A one-dimensional cluster A₅B with contact forces

The real line holds five bosons A of mass 2 and one particle B of mass 1. H = Σpᵢ²/2mᵢ + Σgᵢⱼδ(xᵢ − xⱼ) over 15 pairs (ħ = 1), where g(AA) = −1 and g(AB) = −2. Is A₅B stable, and where is the bottom E of its spectrum?

Decimal bounds, including those on the margin of stability, are rounded outwards (lower ones down, upper ones up). Percentages come from the printed bounds.

A pair of reduced mass μ has the cusp exp(−κ|x|), with κ = −μg: κ(AA) = 1 × 1 = 1 and κ(AB) = 2 × 2/3 = 4/3. So A₂ is bound at −½ × 1 × 1 = −1/2 and AB is bound at −½ × 4/3 × 2 = −4/3.

Hall–Post: the internal kinetic energy is the sum of the pairs' relative ones with weights (mᵢ + mⱼ)/11, and each weight divides that pair's energy. That gives E ≥ −10 × (1/2)/(4/11) − 5 × (4/3)/(3/11) = −1375/36 ≥ −38.1945.

Barta: E is at least the least Hψ/ψ of any positive ψ. The product ψ of the 15 cusps cancels every δ, and decays in each gap at the rate a = Σκ of the pairs spanning it. With vᵢ = −∂ᵢ ln ψ/mᵢ, the three orderings up to reflection have
ordering | a | v | Hψ/ψ = −Σ½mv² | probability
AAAAAB | 16/3, 26/3, 10, 28/3, 20/3 | −8/3, −5/3, −2/3, 1/3, 4/3, 20/3 | −64/9 − 25/9 − 4/9 − 1/9 − 16/9 − 200/9 = −310/9 | 52/187
AAAABA | 16/3, 26/3, 10, 28/3, 16/3 | −8/3, −5/3, −2/3, 1/3, 4, 8/3 | −64/9 − 25/9 − 4/9 − 1/9 − 8 − 64/9 = −230/9 | 65/187
AAABAA | 16/3, 26/3, 10, 26/3, 16/3 | −8/3, −5/3, −2/3, 4/3, 5/3, 8/3 | −64/9 − 25/9 − 4/9 − 8/9 − 25/9 − 64/9 = −190/9 | 70/187
The least value, in AAAAAB, proves E ≥ −310/9 ≥ −34.4445. The probabilities go as 1/Πa, and averaging gives E ≤ −290/11 ≤ −26.3636.

The v need not be a gradient. Squaring ∂ᵢ + mᵢvᵢ proves E ≥ −max Σ½mv² whenever the separation speeds of two neighbours, before and after their exchange, add up to at least −2g: 2 for AA and 4 for AB. The optimum rounds to this, with v reversed and negated in mirror images.
ordering | v | Σ½mv²
AAAAAB | −2.55, −1.55, −0.55, 0.45, 1.45, 5.55 | 26.91375
AAAABA | −2.72, −1.72, −0.72, 0.28, 3.33, 3.23 | 26.93095
AAABAA | −2.89, −1.89, −0.89, 1.11, 2.06, 3.06 | 26.93955
In AAAAAB, for instance, AA has 2 × 1 = 2 and AB has 4.1 − 0.1 = 4 with AAAABA. Hence E ≥ −26.93955.

For an upper bound, let the rate in a gap depend freely on the two groups that it separates: a = 5.7 for A–A₄B, 5.8 for B–A₅, 9.1 for A₂–A₃B, 9.2 for AB–A₄ and 10.3 for A₃–A₂B.
ordering | probability | v | Σ½mv² | contacts Σga
AAAAAB | 0.3283 | −2.85, −1.7, −0.6, 0.55, 1.7, 5.8 | 31.39 | −5.7 − 9.1 − 10.3 − 9.2 − 11.6 = −45.9
AAAABA | 0.3340 | −2.85, −1.7, −0.6, 0.55, 3.5, 2.85 | 25.92 | −5.7 − 9.1 − 10.3 − 18.4 − 11.4 = −54.9
AAABAA | 0.3377 | −2.85, −1.7, −0.6, 1.2, 1.7, 2.85 | 23.11 | −5.7 − 9.1 − 20.6 − 18.2 − 5.7 = −59.3
The unrounded entries give E ≤ −26.6672, and sums of 3, 8 and 24 such functions, which lack in–out correlation between identical particles, give −26.6775, −26.6933 and −26.7005 (0.95 s).

Against E ≤ −26.7005, relative gaps are 43% for Hall–Post, 29% for Barta and 0.85% for the unrounded v, whose bound is −26.9272 (20 ms). Uncertified, the optimum's multipliers (and the trial state) give probability 0.373 (0.335) to AAAAAB, 0.321 (0.333) to AAAABA and 0.306 (0.332) to AAABAA, while ⟨δ⟩ is 2.61 (2.65) for AA and 2.78 (2.69) for AB.

The same bound on the fragments gives thresholds of at least −16.5189 for A + A₄B, −10 for B + A₅, at least −9.6142 for A₂ + A₃B, −19/3 for AB + A₄ and at least −6.2163 for A₃ + A₂B. So A₅B is stable, by at least 10.1816, or about 38% of |E|.